Electrons at fillings 1/9, 1/3 and 1/2 of bilayer graphene's N = 2 Landau level, with softened Coulomb repulsion

Spin-polarized electrons on the infinite plane are confined to bilayer graphene's N = 2 Landau level, with ν particles per flux quantum. Lengths are in magnetic lengths ℓ, and energies in e²/ℓ. The Coulomb law is softened over a length 2. The pair potential is v(r) = 1/√(r² + 4), with transform v̂(k) = 2π exp(−2k)/k. The level's form factor is F = 1 − (1/2)x + (1/16)x², with x = k². We bound ε, the least interaction energy per particle less the uniform mean field, in this projected model.

Bounds are rounded outwards: lower ones and their terms down, and upper ones (the trial states' energies) up. Gaps and percentages come from the printed numbers.

The guiding centres Rⱼ have a structure factor s = ⟨|Σⱼ exp(ik·Rⱼ)|²⟩/N ≥ 0, averaged over angles and without the mean density's peak. Write x = k² and [f] = ∫s f exp(−x/2) dx. A particle has on average aₘ = 2ν − 2(−1)ᵐ + [Lₘ] ≥ 0 partners of relative angular momentum m, with Laguerre's Lₘ(x). The statistics make aₘ = 0 for even m. With U = (1 − (1/2)x + (1/16)x²)² v̂/(4π), ε = ε₀ + [U]/2, where ε₀ = −½∫U exp(−x/2) dx = −0.1730997, rounded down. Since s ≥ 0, any W ≤ U has [W] ≤ [U]. A certificate is a W whose moment the constraints bound from below. Interval arithmetic proves each inequality for all x > 0.

Those are the pair constraints. For three-fermion operators O, ⟨O†O + OO†⟩ ≥ 0 gives matrix conditions on the same unknowns. T2 is for a pair with odd m and a hole with angular momentum j about it, up to some m + j. Its diagonal is aₘ/4 + [ψ] ≥ 1, where ψ = 2(i!/(i + l)!) xˡ Lᵢ⁽ˡ⁾(x)² exp(−x/2), i = min(m, j) and l = |m − j|. T1 is for three particles, up to some total angular momentum, and starts with 3a₁ + a₃ ≥ 16 − 16/(3ν).

ν = 1/9.
W = 0.0554L₀ + 0.04L₁ + 0.0262L₂ + 0.017L₃ + 0.01L₄ + 0.0057L₅ + 0.0026L₆ + 0.0011L₇ = 0.158 − 0.2352x + 0.2563x²/2 − 0.2045x³/6 + 0.116x⁴/24 − 0.0444x⁵/120 + 0.0103x⁶/720 − 0.0011x⁷/5040 ≤ U

x | 0.5 | 1 | 2 | 3.9 | 7 | 9.5 | 15
U | 0.1008 | 0.0214 | 0.0013 | 2×10⁻⁹ | 0.0003 | 0.0012 | 0.0032
W | 0.0685 | 0.0213 | −0.0061 | −0.0002 | −0.0101 | −0.0034 | −0.1903

So [W] = 0.0608 − 0.316ν + 0.04a₁ + 0.017a₃ + 0.0057a₅ + 0.0011a₇, and ε ≥ −0.17310 + 0.01284 = −0.16026.

ν = 1/3.
W = 0.001933L₀ + 0.00093L₁ + 0.000267L₂ − 0.000043L₄ = 0.003087 − 0.001292x + 0.000009x²/2 + 0.000172x³/6 − 0.000043x⁴/24 ≤ U

x | 0.5 | 1 | 2.5 | 4 | 7 | 9.5 | 15
U | 0.1008 | 0.0214 | 0.0003 | 0 | 0.0003 | 0.0012 | 0.0032
W | 0.0024 | 0.0018 | 0.0003 | −0.0006 | −0.0002 | 0.0012 | −0.0092

So [W] = 0.002454 − 0.006174ν + 0.00093a₁, and ε ≥ −0.17310 + 0.00019 = −0.17291.

ν = 1/2. No short certificate was found that gains much.

Upper bounds come from Hartree–Fock states. Uniform occupation gives νε₀, and each density wave adds its direct energy less its exchange.

State | ν = 1/9 | ν = 1/3 | ν = 1/2
uniform occupation | −0.0192 | −0.0576 | −0.0865
stripes | −0.1286 (period 7.3) | −0.1540 (period 5.4) | −0.1600 (period 5.2)
triangular Wigner crystal | −0.1515 | −0.1627 | −0.1630
triangular crystal of 2-particle bubbles | −0.1102 | −0.1602 | −0.1634
triangular crystal of 3-particle bubbles | – | −0.1513 | −0.1622
triangular crystal of 4-particle bubbles | – | −0.1381 | −0.1590

Optimized lower bounds follow, first from the pair constraints up to a given m, and last with one group of them left out.

Constraints | ν = 1/9 | ν = 1/3 | ν = 1/2 | Time
s ≥ 0 alone | −0.1731 | −0.1731 | −0.1731 | –
m ≤ 1 | −0.1726 | −0.1731 | −0.1731 | 0.04 s
m ≤ 3 | −0.1683 | −0.1730 | −0.1731 | 0.07 s
m ≤ 5 | −0.1635 | −0.1730 | −0.1731 | 0.09 s
m ≤ 7 | −0.1600 | −0.1730 | −0.1731 | 0.1 s
m ≤ 11 | −0.1570 | −0.1729 | −0.1731 | 0.1 s
m ≤ 15 | −0.1565 | −0.1729 | −0.1731 | 0.1 s
m ≤ 19 | −0.1565 | −0.1729 | −0.1731 | 0.1 s
pairs and T1 to 15 | −0.1565 | −0.1729 | −0.1727 | 0.2 s
pairs and T2 to 4 | −0.1565 | −0.1729 | −0.1731 | 0.1 s
pairs and T2 to 10 | −0.1565 | −0.1723 | −0.1726 | 0.3 s
pairs and T1 to 15 and T2 to 16 | −0.1565 | −0.1717 | −0.1721 | 1.3 s
m ≤ 19 without the statistics' zeros | −0.1565 | −0.1729 | −0.1731 | –
m ≤ 19 without aₘ ≥ 0 | −0.1731 | −0.1731 | −0.1731 | –

With gaps relative to the best trial state's gain over uniform occupation:
At ν = 1/9, −0.1565 ≤ ε ≤ −0.1515 (3.8%); T1 and T2 add nothing visible to the pair constraints.
At ν = 1/3, −0.1717 ≤ ε ≤ −0.1627 (8.6%); T1 and T2 close 12% of the gap that pairs leave.
At ν = 1/2, −0.1721 ≤ ε ≤ −0.1634 (11%); T1 and T2 close 10% of the gap that pairs leave.

The first amplitudes at the relaxations' optima are uncertified, and 0 means under 0.0005. They're left out for ν = 1/2.

m | 1 | 3 | 5 | 7
pseudopotential Vₘ | 0.288 | 0.235 | 0.200 | 0.176
ν = 1/9: aₘ with pair constraints | 0 | 0 | 0 | 0
with T1 and T2 | 0 | 0 | 0 | 0
in the best trial state | 0 | 0.0007 | 0.01 | 0.06
ν = 1/3: aₘ with pair constraints | 0 | 0.39 | 4.90 | 0.98
with T1 and T2 | 0 | 1.67 | 1.91 | 0.64
in the best trial state | 0.28 | 1.40 | 2.08 | 1.52